Two electrons in an elliptic quantum dot

Two electrons in a trap with frequencies 1 and 3 have the relative Hamiltonian H = p² + ¼[x² + 9y²] + λ/r on ℝ², in oscillator units, with λ = 14. E₁ ≤ E₂ ≤ … are its triplet levels that are odd in x and even in y.

Bounds, including ρ, are rounded outwards (lower ones down, upper ones up). Gaps come from the printed numbers.

At λ = 0, the levels (i + ½) + 3(j + ½), with i odd and j even, begin with 3 at (1, 0), 5 at (3, 0), 7 at (5, 0), 9 at (1, 2), 9 at (7, 0), 11 at (3, 2), 11 at (9, 0), 13 at (5, 2), 13 at (11, 0) and 15 at (1, 4). The tangent 14/r ≥ 21/3.14 − 7r²/3.14³ takes 0.9044 off each squared trap frequency, leaving modes 0.3092 and 2.8453. So E₁ ≥ 8.574 from 6.6879 + 1.5 × 0.3092 + 0.5 × 2.8453 and E₂ ≥ 9.192 from 6.6879 + 3.5 × 0.3092 + 0.5 × 2.8453.

Trial functions are rᵏ cos lθ exp(−0.425r²), with θ the angle from the x axis and |l| ≤ k ≤ D. H sends rᵏ to (l² − k²)rᵏ⁻² + λrᵏ⁻¹ + (1.7k + 1.7)rᵏ + (1.5275 − 2 cos²θ)rᵏ⁺², and between l = 1, 3 and 5, cos²θ has diagonal 3/4, 1/2, 1/2 and couplings 1/4 and 1/4.

Levels rise with λ, and if Eₙ₊₁ ≥ ρ, a state with mean η < ρ and variance σ² proves Eₙ ≥ η − σ²/(ρ − η). So start from E₁₀ ≥ 15, and raise λ while the Ritz value of E₉ (D = 28) stays under that.
λ | Ritz values just below η | η − σ²/(ρ − η) | from here on
4.75 | 11.36, 12.81, 13.12, 14.65 | 14.963468 − 0.001149/(15 − 14.963468) | E₉ ≥ 14.932
5.25 | 11.21, 11.58, 13.00, 13.33 | 14.8218 − 0.0014/(14.932 − 14.8218) | E₈ ≥ 14.809
9 | 10.92, 12.66, 13.09, 14.37 | 14.7856 − 0.00025/(14.809 − 14.7856) | E₇ ≥ 14.774
10 | 9.54, 11.29, 13.02, 13.46 | 14.7251 − 0.00063/(14.774 − 14.7251) | E₆ ≥ 14.712
13.5 | 9.04, 10.77, 12.51, 14.24 | 14.6763 − (1.5×10⁻⁵)/(14.712 − 14.6763) | E₅ ≥ 14.675
14 | 9.20, 10.93, 12.67 | 14.4080 − 0.00023/(14.675 − 14.4080) | E₄ ≥ 14.407

At λ = 14, take ρ = 14.407. On the lowest three Ritz vectors, each negative eigenvalue μ of H − ρ against (H − ρ)² gives one of Lehmann's lower bounds ρ + 1/μ, from E₃ down. E₁'s gap is relative to its Coulomb shift 6.20.
D | functions | E₃ | E₂ | E₁ | σ² for E₁ | gap | time
4 | 6 | [9.95, 17.62] | [−17.39, 13.95] | ≤ 10.132 | 4.5 | – | 7 ms
6 | 12 | [10.88, 15.49] | [8.82, 12.10] | ≤ 9.488 | 2.0 | – | 9 ms
8 | 20 | [11.28, 13.98] | [9.19, 11.37] | [−4.86, 9.28] | 0.76 | 228% | 10 ms
12 | 42 | [11.68, 12.88] | [10.62, 10.97] | [9.191, 9.207] | 0.053 | 0.26% | 20 ms
16 | 72 | [12.52, 12.69] | [10.922, 10.933] | [9.20343, 9.20379] | 0.0018 | 0.0058% | 40 ms
24 | 156 | [12.67403, 12.67437] | [10.9312299, 10.9312389] | [9.20371623, 9.20371638] | 7.4×10⁻⁷ | 2.4×10⁻⁶% | 90 ms
32 | 272 | [12.67434348, 12.67434369] | [10.931237992, 10.931237996] | [9.203716358, 9.203716359] | 1.5×10⁻¹⁰ | 1.6×10⁻⁸% | 0.23 s
Neither 5 nor 9.192 could have served as Temple's ρ for E₁. E₁'s trial state has weights 0.5824, 0.2957, 0.0943, 0.0223, 0.0043, 0.0007, 0.0001 in l = 1, 3, 5, 7, 9, 11, 13, and under 0.0001 in each other l.